Cluster expansion of a lattice gas on the centred square lattice: how to share the energy among clusters

The infinite centred square lattice consists of the integer points (x, y), of type A where x + y is even and B where it is odd, with metric R² = x² + y². Each site has an occupation n = 0 or 1, and H = Σ V nᵢnⱼ + Σ W nᵢnⱼnₖ − Σ μ nᵢ, counting each pair once, with couplings labelled by symmetry class. W₁ acts on every image of the right triangle (0,0), (1,0), (0,1) (2 per site). W₂ acts on every image of the right triangle (0,0), (1,0), (1,1) (2 per site).

class | R² | example | pairs per site
1 | 1 | (0,0) to (1,0), A–B | 2
2 | 2 | (0,0) to (1,1), A–A | 1

Bound the ground-state energy per site, E₀, for (V₁, V₂, W₁, W₂, μ) = (4, 1, 1, −1, 16), (6, 3, −1, −1, 23) and (−3, 1, 1, 1, 10).

With spatial averages θ = ⟨n⟩, P = ⟨nᵢnⱼ⟩ and T = ⟨nᵢnⱼnₖ⟩, the energy per site is E = 2V₁P₁ + V₂P₂ + 2W₁T₁ + 2W₂T₂ − (1/2)μθ_A − (1/2)μθ_B. If a cluster's energy ε averages to E over its symmetry images, then E₀ ≥ min ε. Equal shares divide each coefficient by the number of such terms in the cluster. Optimized shares, from a linear program, move weight between terms that are congruent under the lattice's symmetries. Consistent marginals also allow differences of congruent products that are not in H, which average to zero too. Every bound is checked exactly on all states. The clusters need not be nested, and a site's letter also stands for its value.

sites | cluster | terms in θ_A, θ_B, P₁, P₂, T₁, T₂ | states up to symmetry
4 | a (0,0), b (1,0), c (0,1), d (1,1) | 2, 2, 4, 1, 2, 2 | 9
9 | a (0,0), b (1,0), c (2,0), d (0,1), e (1,1), f (2,1), g (0,2), k (1,2), l (2,2) | 5, 4, 12, 4, 8, 8 | 102
10 | a (1,−1), b (2,−1), c (0,0), d (1,0), e (2,0), f (−1,1), g (0,1), k (1,1), l (−1,2), m (0,2) | 6, 4, 12, 7, 6, 10 | 312
13 | a (1,−1), b (0,0), c (1,0), d (2,0), e (−1,1), f (0,1), g (1,1), k (2,1), l (3,1), m (0,2), o (1,2), p (2,2), r (1,3) | 9, 4, 16, 12, 8, 16 | 1236

The 4-site cluster can be checked by hand. The table below lists its states up to symmetry, with their sums of the terms in θ_A, θ_B, P₁, P₂, T₁, T₂, and their energies.
For (4, 1, 1, −1, 16), equal shares for (θ_A, θ_B, P₁, P₂, T₁, T₂) are (−4, −4, 2, 1, 1, −1), which gives ε₁ ≥ −8.
For (6, 3, −1, −1, 23), equal shares are (−23/4, −23/4, 3, 3, −1, −1), which gives ε₂ ≥ −49/4.
For (−3, 1, 1, 1, 10), equal shares are (−5/2, −5/2, −3/2, 1, 1, 1), which gives ε₃ ≥ −11.

abcd | sums of its terms | ε₁ | 4ε₂ | 2ε₃
0000 | 0, 0, 0, 0, 0, 0 | 0 | 0 | 0
0001 | 1, 0, 0, 0, 0, 0 | −4 | −23 | −5
0010 | 0, 1, 0, 0, 0, 0 | −4 | −23 | −5
0011 | 1, 1, 1, 0, 0, 0 | −6 | −34 | −13
0110 | 0, 2, 0, 0, 0, 0 | −8 | −46 | −10
0111 | 1, 2, 2, 0, 1, 0 | −7 | −49 | −19
1001 | 2, 0, 0, 1, 0, 0 | −7 | −34 | −8
1011 | 2, 1, 2, 1, 0, 1 | −8 | −37 | −17
1111 | 2, 2, 4, 1, 2, 2 | −7 | −48 | −22

For (4, 1, 1, −1, 16), take vacancies on type A and particles on type B. Its moments (θ_A, θ_B, P₁, P₂, T₁, T₂) are (0, 1, 0, 0, 0, 0), so E₀ ≤ −8. The table gives a lowest state of each cluster under equal shares, and its lower bounds. Gaps, in brackets, are relative to the ordering energy (a uniformly random configuration’s energy minus this one’s), −23/4 + 8 = 9/4. Consistent marginals gain nothing over optimized shares on these clusters. An entry “same” repeats the bound to its left.

sites | lowest state | equal | optimized
4 | 0110 | −8 | same
9 | 111101111 | −121/15 (3.0%) | −8
10 | 1110110111 | −131/15 (33%) | −8
13 | 1010110110101 | −86/9 (69%) | −8

So E₀ = −8. On 9 sites equal shares pick 111101111, which, averaged over the cluster's symmetries, gives ⟨be⟩ = 0 but ⟨ab⟩ = 1, although these are congruent.

For (6, 3, −1, −1, 23), take vacancies only at (0,0), with periods (2,0), (0,2) (4-site √2×√2 cell). Its moments are (1/2, 1, 1/2, 0, 1/2, 0), so E₀ ≤ −49/4. Gaps, in brackets, are relative to the ordering energy, −33/4 + 49/4 = 4. Consistent marginals gain nothing over optimized shares on these clusters.

sites | lowest state | equal | optimized
4 | 0111 | −49/4 | same
9 | 111101111 | −137/10 (36%) | −49/4
10 | 1101111011 | −871/70 (4.8%) | −49/4
13 | 1010110110101 | −245/18 (34%) | −49/4

So E₀ = −49/4.

For (−3, 1, 1, 1, 10), take the full lattice. Its moments are (1, 1, 1, 1, 1, 1), so E₀ ≤ −11. Gaps, in brackets, are relative to the ordering energy, −23/4 + 11 = 21/4. Consistent marginals gain nothing over optimized shares on these clusters.

sites | lowest state | equal | optimized
4 | 1111 | −11 | same
9 | 111101111 | −12 (19%) | −11
10 | 1111111111 | −11 | same
13 | 1111110111111 | −203/18 (5.3%) | −11

So E₀ = −11.

The linear programs for the two largest clusters took 0.1 s on 10 sites and 0.6 s on 13 sites.